Lehmann's and Ritz's bounds from two functions for a linear rotor in an axial field

(a) A linear rotor has H = L² + V with V = 2 cos θ + (1/4) cos²θ, in units of its rotational constant. E₀ < E₁ < … are its levels with L_z = 1. Enclose E₀ and E₁ with 2 × 2 matrices.
(b) As in (a), with V = 2 cos θ + 9 cos²θ.

Bounds, including those on roots, are rounded outwards (lower ones down, upper ones up). Percentage gaps come from the rounded numbers as printed.

(a) Writing ψ = f(θ) sin θ e^(iϕ) turns H into −∇² + V on f, where ∇²f = f″ + 3f′ cot θ, with weight sin³θ, and V gains the constant 2. With c = cos θ ∈ [−1, 1] and the constant 2 included, V = c²/4 + 2c + 2.

Without V, level n is n(n + 3). Since
  V − 1/4 = c²/4 + 2c + 7/4 = (c + 1)(c/4 + 7/4) ≥ 0
min–max gives E₂ ≥ 10 + 1/4 = 41/4.

Put K = H − 41/4, and take χ₁ = 1 and χ₂ = c. Then Kχ₁ = c²/4 + 2c − 33/4 and Kχ₂ = c³/4 + 2c² − 17c/4. Averaging over the normalized measure, ⟨cⁿ⁺²⟩/⟨cⁿ⟩ = (n + 1)/(n + 5) and odd moments vanish, so ⟨c²⟩ = 1/5, ⟨c⁴⟩ = 3/35 and ⟨c⁶⟩ = 1/21. Then
  A₁₁ = (χ₁, Kχ₁) = ⟨c²/4 + 2c − 33/4⟩ = 1/20 − 33/4 = −41/5
  A₁₂ = (χ₁, Kχ₂) = ⟨c³/4 + 2c² − 17c/4⟩ = 2/5
  A₂₂ = (χ₂, Kχ₂) = ⟨c⁴/4 + 2c³ − 17c²/4⟩ = 3/140 − 17/20 = −29/35
  B₁₁ = (Kχ₁, Kχ₁) = ⟨c⁴/16 + c³ − c²/8 − 33c + 1089/16⟩ = 3/560 − 1/40 + 1089/16 = 4763/70
  B₁₂ = (Kχ₁, Kχ₂) = ⟨c⁵/16 + c⁴ + 7c³/8 − 25c² + 561c/16⟩ = 3/35 − 5 = −172/35
  B₂₂ = (Kχ₂, Kχ₂) = ⟨c⁶/16 + c⁵ + 15c⁴/8 − 17c³ + 289c²/16⟩ = 1/336 + 9/56 + 289/80 = 793/210
and the overlaps are S = [[1, 0], [0, 1/5]]. A is negative definite, with determinant 1161/175.

Write E = 41/4 − s. Ritz's det(A + sS) = 0 is 35s² − 432s + 1161 = 0, with roots of at least 8.38843 and 3.95442. Lehmann's det(B + sA) = 0 is 97524s² − 1226152s + 3422051 = 0, with roots of at most 8.39109 and 4.18174. The latter is Ritz's method for 1/K on the vectors Kχ, and gives lower bounds on E₀ and E₁, since K has no third negative level.

So 1.85891 ≤ E₀ ≤ 1.86157 and 6.06826 ≤ E₁ ≤ 6.29558, gaps of 0.062% and 5.3% of the numerical spacing. The uncertified numerical values are 1.859483 and 6.144939.

(b) With c = cos θ ∈ [−1, 1] and the constant 2 included, V = 9c² + 2c + 2.

Without V, level n is n(n + 3). Since
  V − 17/9 = 9c² + 2c + 1/9 = 9(c + 1/9)² ≥ 0
min–max gives E₂ ≥ 10 + 17/9 = 107/9.

Put K = H − 107/9, and take χ₁ = 1 and χ₂ = c. Then Kχ₁ = 9c² + 2c − 89/9 and Kχ₂ = 9c³ + 2c² − 53c/9. Averaging over the normalized measure, ⟨cⁿ⁺²⟩/⟨cⁿ⟩ = (n + 1)/(n + 5) and odd moments vanish, so ⟨c²⟩ = 1/5, ⟨c⁴⟩ = 3/35 and ⟨c⁶⟩ = 1/21. Then
  A₁₁ = (χ₁, Kχ₁) = ⟨9c² + 2c − 89/9⟩ = 9/5 − 89/9 = −364/45
  A₁₂ = (χ₁, Kχ₂) = ⟨9c³ + 2c² − 53c/9⟩ = 2/5
  A₂₂ = (χ₂, Kχ₂) = ⟨9c⁴ + 2c³ − 53c²/9⟩ = 27/35 − 53/45 = −128/315
  B₁₁ = (Kχ₁, Kχ₁) = ⟨81c⁴ + 36c³ − 174c² − 356c/9 + 7921/81⟩ = 243/35 − 174/5 + 7921/81 = 39652/567
  B₁₂ = (Kχ₁, Kχ₂) = ⟨81c⁵ + 36c⁴ − 138c³ − 284c²/9 + 4717c/81⟩ = 108/35 − 284/45 = −1016/315
  B₂₂ = (Kχ₂, Kχ₂) = ⟨81c⁶ + 36c⁵ − 102c⁴ − 212c³/9 + 2809c²/81⟩ = 27/7 − 306/35 + 2809/405 = 5812/2835
and the overlaps are S = [[1, 0], [0, 1/5]]. A is negative definite, with determinant 6332/2025.

Write E = 107/9 − s. Ritz's det(A + sS) = 0 is 2835s² − 28692s + 44324 = 0, with roots of at least 8.21 and 1.9. Lehmann's det(B + sA) = 0 is 6282927s² − 85234428s + 267168596 = 0, with roots of at most 8.66 and 4.92.

So 3.22 ≤ E₀ ≤ 3.68 and 6.96 ≤ E₁ ≤ 9.99, gaps of 7.5% and 50% of the numerical spacing. The uncertified numerical values are 3.412 and 9.516.